Is there a gap in a qubit chain with the moves 001 ↔ 010 and 011 ↔ 101 ↔ 110?

Each site of an infinite chain has the states |0⟩, |1⟩, and H = Σhᵢ, where hᵢ acts on 3 consecutive sites as P₁ + P₂ + P₃, with orthogonal projectors on
P₁: 2|001⟩ − 3|010⟩
P₂: |011⟩ − |101⟩ + |110⟩
P₃: |111⟩
Bound Δ, the infimum of the positive spectrum over all finite defects and domain walls between zero-energy states.

All bounds are rounded outwards (lower ones down, upper ones up). The percentage width comes from the printed bounds, as does the percentage after “at least”, which is rounded down.

The moves conserve the count N(1). Up to period 3, the repeating pattern on which no term acts is 0.

Upper bounds. H maps a finite defect in such patterns only to other shapes and positions of it, and any positive level among these is at least Δ (z is the Bloch phase per step, tried at ±1). A search of hundreds of defects for low levels gave this example:
- …000 1 000… only hops, in steps of 1. On it 13H = 13 − 6z − 6z⁻¹. At z = 1 this is 1/13.

On 4 sites, h₁+h₂ splits the strings on which it acts into connected classes:
0001 0010 0100: [[4,−6,0], [−6,13,−6], [0,−6,9]]/13, eigenvalues 0, 7/13, 19/13
0011 0101 0110 1001 1010 1100: [[25,−31,13,0,0,0], [−31,40,−13,0,0,0], [13,−13,26,0,−13,13], [0,0,0,12,−18,0], [0,0,−13,−18,40,−13], [0,0,13,0,−13,13]]/39, characteristic polynomial x²(1521x⁴ − 6084x³ + 7631x² − 3094x + 251), eigenvalues 0 (×2), 0.107, 0.569, 1.43, 1.89
0111 1011 1101 1110: [[4,−1,1,0], [−1,2,−2,1], [1,−2,2,−1], [0,1,−1,4]]/3, eigenvalues 0, 2/3, 4/3, 2
1111: 2

On 5 sites, h₁+h₂+h₃ has these classes:
00001 00010 00100 01000: [[4,−6,0,0], [−6,13,−6,0], [0,−6,13,−6], [0,0,−6,9]]/13, characteristic polynomial x(x − 1)(169x² − 338x + 97), eigenvalues 0, (13 − 6√2)/13, 1, (13 + 6√2)/13
the 10 strings connected to 00011: eigenvalues 0, 0.0307, 0.0822, 0.217, 0.409, …
the 10 strings connected to 00111: eigenvalues 0.0364, 0.0950, 0.348, 0.600, …
01111 10111 11011 11101 11110: [[7,−1,1,0,0], [−1,5,−2,1,0], [1,−2,3,−2,1], [0,1,−2,5,−1], [0,0,1,−1,7]]/3, characteristic polynomial (x − 3)(9x² − 21x + 7)(3x² − 11x + 9), eigenvalues (7 − √21)/6, (11 − √13)/6, (7 + √21)/6, (11 + √13)/6, …
11111: 3

Lower bounds. Let εₘ be the least nonzero level of m consecutive terms with open ends. Terms more than 2 apart commute, so their products are ≥ 0, and ‖h‖ ≤ 1. Squaring the block and adding its translates, as Knabe did, then gives Δ ≥ (mεₘ − 2²)/(m − 2), which no length below makes positive. More flexibly, a semidefinite program makes Σᵢⱼhᵢhⱼ/(m − |i − j|) − γΣhᵢ/m + Y⊗1 − 1⊗Y ≥ 0 on the block, where Y acts on the excited states of m − 1 terms, within each class of strings that they connect. Over all translates Y cancels and only distant products are missing, so H² ≥ γH and Δ ≥ γ.
m | largest matrix | εₘ ≥ | in the class of | unknowns in Y | γ | seconds
3 | 10 | 0.0306 | 00011 | 20 | fails (≈ −1.0) | 0.03
4 | 20 | 0.0284 | 000111 | 122 | 0.0769230 | 0.06
5 | 35 | 0.0302 | 0000111 | – | not run | <0.01
6 | 70 | 0.0300 | 00000111 | – | not run | 0.02
7 | 126 | 0.0302 | 000000111 | – | not run | 0.04
8 | 252 | 0.0303 | 0000000111 | – | not run | 0.1

What mattered at m = 4. Each version of that inequality is limited by a worst block state (uncertified), whose products at distance 0, 1, … add up to about the best γ, in units of its energy. With Y = 0 it has 2, 46, 3, 49% of its energy on successive terms, whereas Y forces equal shares.
version | % of its energy in the leading parts of h | products by distance | γ
Y = 0 | P₁: 79, P₂: 21 | 1.000, −0.136, −1.701, 0.085 | none
no products beyond distance 2 | P₁: 85, P₂: 15 | 1.000, −0.788, −0.366 | none
full | P₁: 100 | 1.0000, −0.9231, ≈0, ≈0 | 0.0769230

So 0.0769230 ≤ Δ ≤ 1/13, a width of under 0.001% of the upper bound. The level ε₈ ≤ 0.0304, with <1, 1, 1, 2, 3, 35, 12, 46% of its energy on successive terms, lies at least 60% below Δ: the ends put it inside the bulk gap.